Magnetization steps of spins 3/2 on a sawtooth ring of 6 triangles

All 12 sites have spin s = 3/2. H = Σ J Sᵢ·Sⱼ over 18 bonds:
J = 1 on the path 1–2–…–12, 1–3, 1–11, 1–12, 3–5, 5–7, 7–9, 9–11
Bound the lowest energy E(S) of each total spin. With M the total Sᶻ, which M are provably the ground state's in H − hM?

Bounds on E(S) are rounded outwards (lower ones down, upper ones up). Gaps, steps and percentages come from the printed numbers.

The polarized state has E(18) = 18×2.25 = 40.5. A magnon Σ uᵢS⁻ᵢ lowers this by ε if εuᵢ = Σⱼ J sⱼ(uᵢ − uⱼ). Here Σⱼ J sⱼ is 6 on {1,3,5,7,9,11} and 3 on {2,4,6,8,10,12}, which leads to ε(ε − 3)(ε − 6)(ε − 9)(ε² − (15/2)ε + 27/4)²(ε² − (21/2)ε + 81/4)² = 0. The largest ε is 9. With each spin split into 2s spins 1/2, magnons are bosons whose hard cores and SᶻSᶻ repulsion (J > 0) only raise the energy, so E(18 − k) ≥ 40.5 − 9k, and ε is the saturation field. A mode with this ε has u = 1 on {1,5,9} and −1 on {3,7,11}, and 0 elsewhere.

For S = 9, split H − 3M into solvable pieces, whose minima add up to a lower bound. S(A) sums the spins on the sites A. M′ is a piece's own M:
  0.5 S(1,2,3)² − 1.5M′ is least at spin 1/2: 0.5×0.75 − 1.5×(1/2) = −0.375; likewise S(1,11,12)², S(3,4,5)², S(5,6,7)², S(7,8,9)² and S(9,10,11)²
The pieces' fields total 2×1.5 = 3 on 1, 3, 5, 7, 9, 11; 1.5 on 2, 4, 6, 8, 10, 12. The field missing on single spins costs at most 6×1.5×(3/2) = 13.5. Subtract the squares' s(s+1) terms, 33.75. The sum is −6×0.375 − 13.5 − 33.75 = −49.5, so at M = S, E(S) ≥ −49.5 + 3S.

A moment bound minimizes ⟨H⟩ requiring only ⟨O†O⟩ ≥ 0 for spin polynomials O of a given degree (at degree 3, scalars and vectors on connected sites), and that S² acts as S(S+1) in the moments used. From degree 2 it also uses two facts about a sector's lowest state: ⟨[H, Sᵢ·Sⱼ×Sₖ]⟩ = 0, and ⟨[O, [H, O]]⟩ ≥ 0 for O = Σ c Sᵢ·Sⱼ. At S = 9 the sizes are 9 (<0.1 s), 223 (0.3 s) and 821 (1 s) moments. Certified bounds on E(S), with the pieces retuned for each S:
S | multiplets | magnons ≥ | pieces ≥ | degree 1 ≥ | degree 2 ≥ | degree 3 ≥ | trial ≤
17 | 11 | 31.500 | 31.500 | 11.750 | 31.270 | 31.499 | 31.500
16 | 66 | 22.500 | 22.500 | 4.291 | 22.699 | 22.993 | 23.019
15 | 286 | 13.500 | 13.500 | −2.501 | 14.786 | 15.131 | 15.186
14 | 989 | 4.500 | 6.500 | −8.625 | 7.533 | 7.910 | 7.986
13 | 2871 | −4.500 | −0.500 | −14.083 | 0.941 | 1.338 | 1.438
12 | 7216 | −13.500 | −7.500 | −18.874 | −4.993 | −4.590 | −4.458
11 | 16,016 | −22.500 | −12.500 | −22.998 | −10.275 | −9.884 | −9.708
10 | 31,812 | −31.500 | −17.500 | −26.454 | −14.914 | −14.562 | −14.340
9 | 57,068 | −40.500 | −22.500 | −29.243 | −18.901 | −18.615 | −18.471
8 | 93,016 | −49.500 | −25.500 | −31.364 | −21.987 | −21.476 | −21.110
7 | 138,216 | −58.500 | −28.500 | −32.817 | −24.333 | −23.762 | −23.386
6 | 187,396 | −67.500 | −31.500 | −33.600 | −26.099 | −25.510 | −25.154
5 | 231,308 | −76.500 | −31.500 | −33.751 | −27.340 | −26.738 | −26.251
4 | 258,192 | −85.500 | −31.500 | −33.751 | −28.129 | −27.505 | −26.929
3 | 256,816 | −94.500 | −31.500 | −33.751 | −28.549 | −27.906 | −27.313
2 | 220,286 | −103.500 | −31.500 | −33.751 | −28.706 | −28.052 | −27.290
1 | 149,226 | −112.500 | −31.500 | −33.751 | −28.729 | −28.081 | −27.241
0 | 52,844 | −121.500 | −31.500 | −33.751 | −28.711 | −28.079 | −27.257

Relative to the spectrum's width, about 40.5 + 27.313 = 67.813, the worst gaps to the trial energies are 139% for magnons (at S = 0), 9.4% for pieces (at S = 6), 29% for degree 1 (at S = 17), 2.2% for degree 2 (at S = 1) and 1.2% for degree 3 (at S = 1).

M = S is lowest wherever its trial energy − hS is below the lower bound − hS′ of every other spin S′. That proves these steps below saturation:
  M = 9 between h = −18.471 + 21.476 = 3.005 and −14.562 + 18.471 = 3.909
  M = 10 between h = −14.34 + 18.615 = 4.275 and −9.884 + 14.34 = 4.456
  M = 11 between h = −9.708 + 14.562 = 4.854 and −4.59 + 9.708 = 5.118
  M = 12 between h = −4.458 + 9.884 = 5.426 and 1.338 + 4.458 = 5.796
  M = 13 between h = 1.438 + 4.59 = 6.028 and 7.91 − 1.438 = 6.472
  M = 14 between h = 7.986 − 1.338 = 6.648 and 15.131 − 7.986 = 7.145
  M = 15 between h = 15.186 − 7.91 = 7.276 and 22.993 − 15.186 = 7.807
  M = 16 between h = 23.019 − 15.131 = 7.888 and 31.5 − 23.019 = 8.481
  M = 17 between h = 31.5 − 22.993 = 8.507 and 40.5 − 31.5 = 9
The widest of these, at 1/2 of the full M, spans 10% of the saturation field. The table leaves M = 0, 1, 2, 3, 4, 5, 6, 7 and 8 undecided.